The spinless Salpeter equation for two quarks of mass 5 GeV in a three-quarter-power potential

In the continuum in three dimensions (ħ = c = 1, r in GeV⁻¹), H = 2√(p² + 25) + V(r), with V = −0.6/r^(3/4) + 0.3r^(3/4). Bound the lowest level E for ℓ = 0, 1 and 3. Gaps are relative to the kinetic energy, without the rest mass.

Bounds are rounded outwards (lower ones down, upper ones up). Gaps and other percentages come from the printed numbers.

Two local substitutes for the root give lower bounds. One is Herbst's inequality, which in the sector ℓ is |p| ≥ C/r with C = 2Γ(ℓ/2 + 1)²/Γ(ℓ/2 + ½)². It's applied after √(p² + 25) ≥ s|p| + 5√(1 − s²) for any s in [0, 1]. The other uses that the square root is operator monotone: for any φ(r), 25 + p² ≥ M = 25 + φ′ + (2ℓ + 2)φ/r − φ², so H ≥ V + 2√M if M ≥ 0. From above, the root lies below each tangent (25 + p² + μ²)/(2μ), which gives a Schrödinger operator, and Ritz's method can take it exactly in momentum space. All bounds are proved in interval arithmetic. Brackets show the gap to the best bound on the other side.

For ℓ = 0, where the kinetic energy is about 0.412 (uncertified):
- With C = 2/π and s = 0.32, V + 0.64C/r ≥ −0.0236, with its minimum at r ≈ 0.41, and the mass adds about 9.4742, so E ≥ 9.450 (117%).
- φ = 0.5/r gives M = 0.25/r² + 25 and E ≥ 9.174 (184%), tightest at r ≈ 0.27.
- φ = 0.16/r + 2.02r/(0.5 + r) gives M = 0.1344/r² + 25 + 5.4136/(0.5 + r) − 2.02r/(0.5 + r)² − 4.0804r²/(0.5 + r)² and E ≥ 9.899 (8.1%), tightest at r ≈ 0.23 and 1.2.
- φ = 0.07/r + 2.06r/(0.5 + r) + 2.35r e^(−5r) gives M = 0.0651/r² + 25 + 5.8916/(0.5 + r) − 2.06r/(0.5 + r)² − 4.2436r²/(0.5 + r)² + 6.721e^(−5r) − 11.75r e^(−5r) − 9.682r²e^(−5r)/(0.5 + r) − 5.5225r²e^(−10r) and E ≥ 9.920 (3.0%), tightest at r ≈ 0.76.
- The best φ solves a Klein–Gordon problem: a validated node count shows 25 + p² ≥ max(9.9308 − V, 0)²/4, so E ≥ 9.9308 (0.36%).
- The nonrelativistic tangent μ = 5 adds 10 to the level of p²/5 + V, at most −0.04916, so E ≤ 9.9509 (4.9%).
- The tangent μ = 5.2 adds about 10.00769 to the level of p²/5.2 + V, at most −0.06432, so E ≤ 9.9434 (3.1%).
- The radial function e^(−1.5r) has ⟨V⟩ ≈ −0.48376 and ⟨p²⟩ = 2.25, so Jensen's inequality would put its kinetic term below 10.44031. Its momentum density, ∝ p²/(p² + 2.25)⁴, gives about 10.42127, so E ≤ 9.9376 (1.7%).
- Polynomials of 4, 6 and 8 terms times e^(−3r) give E ≤ 9.932562, 9.932307 and 9.932299 (1.7 s).
So 9.9308 ≤ E ≤ 9.932299, a gap of 0.36%. The last Ritz step gained 0.53% of that.

For ℓ = 1, where the kinetic energy is about 0.343 (uncertified):
- With C = π/2 and s = 0.25, V + 0.5C/r ≥ 0.4751, with its minimum at r ≈ 1.2, and the mass adds about 9.6825, so E ≥ 10.157 (63%).
- φ = 1.5/r gives M = 2.25/r² + 25 and E ≥ 10.127 (72%), tightest at r ≈ 1.2.
- φ = 0.23/r + 2.512r/(2 + r) gives M = 0.6371/r² + 25 + 11.40448/(2 + r) − 2.512r/(2 + r)² − 6.310144r²/(2 + r)² and E ≥ 10.3689 (1.3%), tightest at r ≈ 0.90 and 2.1.
- φ = 0.1/r + 2.58r/(2 + r) + 0.62r e^(−2r) gives M = 0.29/r² + 25 + 12.384/(2 + r) − 2.58r/(2 + r)² − 6.6564r²/(2 + r)² + 2.976e^(−2r) − 1.24r e^(−2r) − 3.1992r²e^(−2r)/(2 + r) − 0.3844r²e^(−4r) and E ≥ 10.3714 (0.57%), tightest at r ≈ 1.7.
- The best φ gives E ≥ 10.37325 (0.032%).
- The nonrelativistic tangent μ = 5 adds 10 to the level of p²/5 + V, at most 0.382401, so E ≤ 10.38241 (2.7%).
- The tangent μ = 5.17 adds about 10.005590 to the level of p²/5.17 + V, at most 0.371249, so E ≤ 10.37684 (1.0%).
- The radial function r e^(−1.3r) has ⟨V⟩ ≈ 0.056874 and ⟨p²⟩ = 1.69, so Jensen's inequality would put its kinetic term below 10.332474. Its momentum density, ∝ p⁴/(p² + 1.69)⁶, gives about 10.326662, so E ≤ 10.38354 (3.0%).
- Polynomials of 4, 6 and 8 terms times r e^(−2.5r) give E ≤ 10.3733830, 10.3733605 and 10.3733604 (1.9 s).
So 10.37325 ≤ E ≤ 10.3733604, a gap of 0.032%. The last Ritz step gained under 0.1% of that.

For ℓ = 3, where the kinetic energy is about 0.373 (uncertified):
- With C = 9π/8 and s = 0.26, V + 0.52C/r ≥ 1.0276, with its minimum at r ≈ 2.7, and the mass adds about 9.6561, so E ≥ 10.683 (35%).
- φ = 4/r gives M = 12/r² + 25 and E ≥ 10.670 (39%), tightest at r ≈ 2.6.
- φ = 0.3/r + 3.2984r/(5 + r) gives M = 2.01/r² + 25 + 27.70656/(5 + r) − 3.2984r/(5 + r)² − 10.87944256r²/(5 + r)² and E ≥ 10.81310 (0.24%), tightest at r ≈ 2.1 and 3.7.
- φ = 0.14/r + 3.353r/(5 + r) + 0.208r e^(−r) gives M = 0.9604/r² + 25 + 29.23816/(5 + r) − 3.353r/(5 + r)² − 11.242609r²/(5 + r)² + 1.81376e^(−r) − 0.208r e^(−r) − 1.394848r²e^(−r)/(5 + r) − 0.043264r²e^(−2r) and E ≥ 10.81349 (0.14%), tightest at r ≈ 3.5.
- The best φ gives E ≥ 10.813975 (0.0073%).
- The nonrelativistic tangent μ = 5 adds 10 to the level of p²/5 + V, at most 0.8226757, so E ≤ 10.822676 (2.3%).
- The tangent μ = 5.19 adds about 10.0069557 to the level of p²/5.19 + V, at most 0.8090099, so E ≤ 10.815966 (0.53%).
- The radial function r³ e^(−1.4r) has ⟨V⟩ ≈ 0.4429652 and ⟨p²⟩ = 1.96, so Jensen's inequality would put its kinetic term below 10.3846040. Its momentum density, ∝ p⁸/(p² + 1.96)¹⁰, gives about 10.3809515, so E ≤ 10.823917 (2.7%).
- Polynomials of 4, 6 and 8 terms times r³ e^(−2r) give E ≤ 10.8141757, 10.8140050 and 10.8140024 (2.0 s).
So 10.813975 ≤ E ≤ 10.8140024, a gap of 0.0073%. The last Ritz step gained 9.5% of that.

The step from ℓ = 0 to ℓ = 1 is therefore between 0.4409 and 0.4426 GeV.